The ground-state spin of Cr₈ as a Möbius ladder with 4 rungs

All 8 sites are Cr³⁺ (s = 3/2). H = Σ J Sᵢ·Sⱼ over 12 bonds (model values, cm⁻¹):
J = 16 on 1–2, 1–5, 1–8, 2–3, 2–6, 3–4, 3–7, 4–5, 4–8, 5–6, 6–7, 7–8
Without diagonalizing, which total spin from 0 to 12 has the least energy E(S)? M is the total Sᶻ.

Bounds are rounded outwards (lower ones down, upper ones up) unless marked “about”. Differences and the percentage come from the printed bounds.

Lieb–Mattis fails on the loop 1–2–3–4–5–1, with its 5 antiferromagnetic bonds. A best collinear state turns 2, 4, 5, 7 down and frustrates 1–8, 4–5, for an energy −432 + 2×72 = −288 and |M| = 0.

S(A) sums the spins on the sites A, and a ⊗ b → c gives the sizes of two spins and of their sum. In a coupled state Sᵢ acts as gᵢS(A) (projection theorem), with g = 1 at first. Joining A to B adds the energy K times the product S(A)·S(B), where K = Σ J gᵢgⱼ over the bonds between them:
  Align S(1,4) to 3: g = 1/2.
  Align S(2,7) to 3: g = 1/2.
  Align S(3,8) to 3: g = 1/2.
  S(2,7) with S₆, 3 ⊗ 3/2 → 3/2: product (3.75 − 12 − 3.75)/2 = −6, K = 2×16×(1/2) = 16, energy −96; g scales by (12 − 6)/3.75 = 8/5 and −3/5.
  S(1,4) with S₅, 3 ⊗ 3/2 → 3/2: product (3.75 − 12 − 3.75)/2 = −6, K = 2×16×(1/2) = 16, energy −96; g scales by (12 − 6)/3.75 = 8/5 and −3/5.
  S(2,6,7) with S(3,8), 3/2 ⊗ 3 → 3/2: product (3.75 − 3.75 − 12)/2 = −6, K = 3×16×(1/2)×(4/5) = 19.2, energy −115.2; g scales by (3.75 − 6)/3.75 = −3/5 and 8/5.
  S(1,4,5) with S(2,3,6,7,8), 3/2 ⊗ 3/2 → 0: product (0 − 3.75 − 3.75)/2 = −3.75, K = 16×(−12/25)×(4/5) + 3×16×(4/5)×(4/5) + 16×(−3/5)×(9/25) = 21.12, energy −79.2.
So min E ≤ −2×96 − 115.2 − 79.2 = −386.4, with S = 0. A matrix-product state certifies E(0) ≤ −441.01. Any sector with a lower bound above that is out.

Split H − 80M into solvable pieces, whose minima add up to a lower bound. M′ is a piece's own M:
  8 S₁·S₂ − 16M′ is least at 3/2 ⊗ 3/2 → 1: 8×(−2.75) − 16×1 = −38; likewise S₁·S₈, S₂·S₃, S₃·S₄, S₄·S₅, S₅·S₆, S₆·S₇ and S₇·S₈
  8 S(1,4)·S(5,8) − 24M′ is least at 3 ⊗ 3 → 2: 8×(−9) − 24×2 = −120; likewise S(1,6)·S(2,5), S(2,7)·S(3,6) and S(3,8)·S(4,7)
Bonds in several pieces get their full J: 2×8 = 16 on 1–2, 1–5 (and bonds equivalent by symmetry). The pieces' fields total 2×24 + 2×16 = 80 on every site. The sum is −8×38 − 4×120 = −784, so at M = S, E(S) ≥ −784 + 80S. That reaches −441.01 at S ≈ 4.29, and excludes S ≥ 5.

A moment bound minimizes ⟨H⟩ requiring only ⟨O†O⟩ ≥ 0 for spin polynomials O of a given degree (at degree 3, scalars and vectors on connected sites), and that S² acts as S(S+1) in the moments used. Optimality adds two facts about a sector's lowest state: ⟨[H, Sᵢ·Sⱼ×Sₖ]⟩ = 0, and ⟨[O, [H, O]]⟩ ≥ 0 for O = Σ c Sᵢ·Sⱼ. Certified bounds on E(S) (costs are for S = 0), with a dash where one wasn't run:
S | multiplets | degree 1 (4 moments, <0.1 s) ≥ | degree 2 (42, <0.1 s) ≥ | + optimality (42, <0.1 s) ≥ | + degree 3 (203, 0.3 s) ≥ | trial ≤
0 | 364 | −579.42 | −450.48 | −447.65 | −441.24 | −441.01
1 | 1000 | −568.59 | −439.66 | −436.40 | −430.40 | −426.30
2 | 1400 | −546.93 | −417.76 | – | – | –
3 | 1505 | −514.45 | −384.44 | – | – | –
4 | 1351 | −471.13 | −339.64 | – | – | –
The spins not listed are already excluded.

Degree 1 removes none; degree 2 removes S = 1 to 4. E(0) is enclosed to 0.23 cm⁻¹ (0.052% of 441.01). So the ground state has S = 0, as the collinear state suggests. The lowest level of another spin lies between −430.4 + 441.01 = 10.61 and −426.3 + 441.24 = 14.94 cm⁻¹ higher. In H − hM, no higher spin crosses before h = 10.61 cm⁻¹, about 11 T at g = 2 (0.9337 cm⁻¹ per tesla).

Uncertified, symmetrized ⟨Sᵢ·Sⱼ⟩ at S = 0 in the last relaxation (trial state in brackets), for one bond of each symmetry class: −2.00 (−1.99) on 1–2, −2.90 (−2.90) on 1–5.